A one-dimensional cluster ABCD with contact forces

The real line holds one particle A of mass 1, one particle B of mass 1, one particle C of mass 4 and one particle D of mass 1. H = Σpᵢ²/2mᵢ + Σgᵢⱼδ(xᵢ − xⱼ) over six pairs (ħ = 1), where g(AB) = −3, g(AC) = −2, g(AD) = −3, g(BC) = 1, g(BD) = −2 and g(CD) = 0. Is ABCD stable, and where is the bottom E of its spectrum?

Decimal bounds, including those on the margin of stability, are rounded outwards (lower ones down, upper ones up). Percentages come from the printed bounds.

A pair of reduced mass μ has the cusp exp(−κ|x|), with κ = −μg: κ(AB) = 3 × 1/2 = 3/2, κ(AC) = 2 × 4/5 = 8/5, κ(AD) = 3 × 1/2 = 3/2, κ(BC) = −1 × 4/5 = −4/5, κ(BD) = 2 × 1/2 = 1 and κ(CD) = 0 × 4/5 = 0. So AB is bound at −½ × 3/2 × 3 = −9/4, AC is bound at −½ × 8/5 × 2 = −8/5, AD is bound at −½ × 3/2 × 3 = −9/4 and BD is bound at −½ × 1 × 2 = −1.

Hall–Post: the internal kinetic energy is the sum of the pairs' relative ones with weights (mᵢ + mⱼ)/7, and each weight divides that pair's energy. Dropping the BC repulsion leaves E ≥ −(9/4)/(2/7) − (8/5)/(5/7) − (9/4)/(2/7) − 1/(2/7) = −2149/100 = −21.4900.

Barta: E is at least the least Hψ/ψ of any positive ψ. The product ψ of the six cusps cancels every δ, and decays in each gap at the rate a = Σκ of the pairs spanning it. With vᵢ = −∂ᵢ ln ψ/mᵢ, the twelve orderings up to reflection have
ordering | a | v | Hψ/ψ = −Σ½mv² | probability, rounded to sum to 1
ABCD | 23/5, 33/10, 5/2 | −23/5, 13/10, 1/5, 5/2 | −1463/100 | 0.0197
ABDC | 23/5, 33/10, 4/5 | −23/5, 13/10, 5/2, 1/5 | −1463/100 | 0.0615
ACBD | 23/5, 11/5, 5/2 | −23/5, 3/5, −3/10, 5/2 | −1447/100 | 0.0295
ACDB | 23/5, 11/5, 17/10 | −23/5, 3/5, 1/2, 17/10 | −1287/100 | 0.0434
ADBC | 23/5, 41/10, 4/5 | −23/5, 1/2, 33/10, 1/5 | −1623/100 | 0.0495
ADCB | 23/5, 41/10, 17/10 | −23/5, 1/2, 3/5, 17/10 | −1287/100 | 0.0233
BACD | 17/10, 33/10, 5/2 | −17/10, −8/5, 1/5, 5/2 | −593/100 | 0.0533
BADC | 17/10, 33/10, 4/5 | −17/10, −8/5, 5/2, 1/5 | −593/100 | 0.1664
BCAD | 17/10, 41/10, 5/2 | −17/10, −3/5, 8/5, 5/2 | −657/100 | 0.0429
BDAC | 17/10, 11/5, 4/5 | −17/10, −1/2, 7/5, 1/5 | −263/100 | 0.2496
CABD | 4/5, 11/5, 5/2 | −1/5, −7/5, −3/10, 5/2 | −423/100 | 0.1698
CBAD | 4/5, 41/10, 5/2 | −1/5, −33/10, 8/5, 5/2 | −993/100 | 0.0911
The least value, in ADBC, proves E ≥ −1623/100 = −16.2300. The probabilities go as 1/Πa, and averaging with their unrounded values gives E ≤ −7.1407.

The v need not be a gradient. Squaring ∂ᵢ + mᵢvᵢ proves E ≥ −max Σ½mv² whenever the separation speeds of two neighbours, before and after their exchange, add up to at least −2g: 6 for AB, 4 for AC, 6 for AD, −2 for BC, 4 for BD and 0 for CD. The optimum rounds to this, with v reversed and negated in mirror images.
ordering | v | Σ½mv²
ABCD | −3.51, 1.05, 0.11, 2.05 | 8.83675
ABDC | −3.53, 0.31, 2.2, 0.26 | 8.8337
ACBD | −3.59, 0.58, −0.48, 1.78 | 8.81625
ACDB | −3.69, 0.47, 0.05, 1.79 | 8.85315
ADBC | −3.35, 0.39, 2.5, 0.12 | 8.8411
ADCB | −3.86, 0.23, 0.65, 1.03 | 8.8517
BACD | −2.85, −1.41, 0.41, 2.63 | 8.84995
BADC | −3.1, −0.94, 2.58, 0.36 | 8.8342
BCAD | −1.53, −0.79, 1.39, 3.3 | 8.8297
BDAC | −3.34, −1.4, 1.08, 0.92 | 8.8338
CABD | −0.91, −1.08, 1.33, 3.39 | 8.8699
CBAD | −0.17, −2.91, 0.68, 2.94 | 8.84485
In CBAD, for instance, CB has −2.74 + 0.74 = −2 with BCAD, BA has 3.59 + 2.41 = 6 with CABD and AD has 2.26 + 3.74 = 6 with CBDA. Hence E ≥ −8.8699.

For an upper bound, let the rate in a gap depend freely on the two groups that it separates: a = 3.9 for A–BCD, 2.5 for B–ACD, 1.7 for C–ABD, 2.8 for D–ABC, 3.7 for AB–CD, 3.2 for AC–BD and 4.1 for AD–BC.
ordering | probability | v | Σ½mv² | contacts Σga
ABCD | 0.0480 | −3.9, 0.2, 0.225, 2.8 | 11.65 | −11.7 + 3.7 = −8
ABDC | 0.0791 | −3.9, 0.2, 2, 0.425 | 9.986 | −11.7 − 7.4 = −19.1
ACBD | 0.0555 | −3.9, 0.175, 0.4, 2.8 | 11.67 | −7.8 + 3.2 − 5.6 = −10.2
ACDB | 0.0622 | −3.9, 0.175, 0.7, 2.5 | 11.04 | −7.8 − 5 = −12.8
ADBC | 0.0714 | −3.9, −0.2, 2.4, 0.425 | 10.87 | −11.7 − 8.2 + 1.7 = −18.2
ADCB | 0.0485 | −3.9, −0.2, 0.4, 2.5 | 11.07 | −11.7 + 2.5 = −9.2
BACD | 0.0749 | −2.5, −1.2, 0.225, 2.8 | 7.866 | −7.5 − 7.4 = −14.9
BADC | 0.1234 | −2.5, −1.2, 2, 0.425 | 6.206 | −7.5 − 11.1 = −18.6
BCAD | 0.0676 | −2.5, −0.4, 1.3, 2.8 | 8.210 | 2.5 − 8.2 − 8.4 = −14.1
BDAC | 0.1426 | −2.5, −0.7, 1.5, 0.425 | 4.856 | −5 − 9.6 − 3.4 = −18
CABD | 0.1274 | −0.425, −1.5, 0.4, 2.8 | 5.486 | −3.4 − 9.6 − 5.6 = −18.6
CBAD | 0.0994 | −0.425, −2.4, 1.3, 2.8 | 8.006 | 1.7 − 12.3 − 8.4 = −19
The unrounded entries give E ≤ −8.0987, and sums of 3, 8 and 24 such functions give −8.1915, −8.2672 and −8.3060 (1.3 s).

Against E ≤ −8.3060, relative gaps are 159% for Hall–Post, 95% for Barta and 6.4% for the unrounded v, whose bound is −8.8411 (30 ms). Dropping the BC repulsion lowers that to −9.661. Uncertified, the optimum's multipliers (and the trial state) give probability 0.092 (0.123) to BDAC, 0.091 (0.113) to CABD and 0.108 (0.112) to BADC, the trial state's three likeliest orderings, while ⟨δ⟩ is 1.87 (1.81) for AB, 1.84 (1.62) for AC, 1.93 (1.88) for AD, 0.50 (0.86) for BC, 1.56 (1.57) for BD and 0.85 (1.07) for CD.

The same bound on the fragments gives thresholds of at least −7.2074 for C + ABD, at least −4.3276 for B + ACD, at least −3.7926 for D + ABC, −13/5 for AC + BD, −9/4 for AB + CD, −9/4 for AD + BC and at least −1.0001 for A + BCD. So ABCD is stable, by at least 1.0986, or about 13% of |E|.